Temple and Schur bounds for Mn₃ as a triangle

Sites 1, 3 are Mn³⁺ (s = 2); site 2 is Mn⁴⁺ (s = 3/2). H = Σ J Sᵢ·Sⱼ over 3 bonds (model values, cm⁻¹):
J = 80 on 2–3
J = 50 on 1–2
J = −4 on 1–3
Bound E(S), the lowest energy of total spin S, and find the ground state's spin.

Bounds are rounded outwards (lower ones down, upper ones up), and the squared elements w and the terms of Schur's sum are rounded up. Errors and differences come from the printed numbers.

With S(…) summing spins, H is H₀ = −4 S₁·S₃ + 50 S(1,3)·S₂ plus V = 30 S₂·S₃. If S(1,3) has spin a, H₀ has Kambe's levels ε = −27 a(a+1) + 25 S(S+1) − 69.75. Also 30 S₂·S₃ ≥ −30×(3/2)×(2 + 1) = −135.

By Weyl, a sector's nth level is at least its nth ε − 135; ρ is this bound for n = 2. Its first Kambe state has ⟨H⟩ = η ≥ E, where each bond of V adds J × projection factors × the dot product of the groups it joins. V's squared elements w to other states follow from 6j symbols, and only nonzero ones are listed. Temple gives E ≥ η − Σw/(ρ − η) if η < ρ. The Schur complement gives E ≥ L if L < ρ and Σ w/(ε − 135 − L) ≤ η − L.

S = 5/2, 4 multiplets: a = 4 at ε = −391, 3 at −175, 2 at −13, 1 at 95.
  η = −391 + 30×(1/2)×(−15/2) = −503.5, and ρ = −310.
  To a = 3 at −175: w = 30²×135/112 < 1085
  Temple: E ≥ −503.5 − 1085/193.5 ≥ −509.11.
  Schur: L = −508.96 works, as 1085/198.96 ≤ 5.454 ≤ 5.46.

S = 3/2, 4 multiplets: a = 3 at ε = −300, 2 at −138, 1 at −30, 0 at 24.
  η = −300 + 30×(1/2)×(−6) = −390, and ρ = −273.
  To a = 2 at −138: w = 30²×9/5 = 1620
  Temple: E ≥ −390 − 1620/117 ≥ −403.85.
  Schur: L = −402.51 works, as 1620/129.51 ≤ 12.509 ≤ 12.51.

Diagonalization certifies −507.4723 ≤ E(5/2) ≤ −507.4722. Errors from that upper end, relative to η − E ≈ −503.5 + 507.4722 = 3.9722, with Schur and Ritz keeping the lowest Kambe states exactly:
  Weyl: ≥ −526 (466%)
  Temple: ≥ −509.11 (41%)
  1 state: ≥ −508.96 (37%), ≤ −503.5 (100%)
  2 states: ≥ −507.506 (0.85%), ≤ −507.376 (2.4%)
  3 states: ≥ −507.4728 (0.015%), ≤ −507.4706 (0.040%)
Second-order perturbation theory, −503.5 − 1085/216 ≈ −508.52, is too low by 26% of η − E.

For other spins Weyl gives E(7/2) ≥ −351 from a = 4, E(1/2) ≥ −348 from a = 2, E(9/2) ≥ −126 from a = 4, and no less for the rest. So S = 5/2 is lowest, by between −402.51 + 507.4722 = 104.9622 and −390 + 507.4723 = 117.4723 cm⁻¹.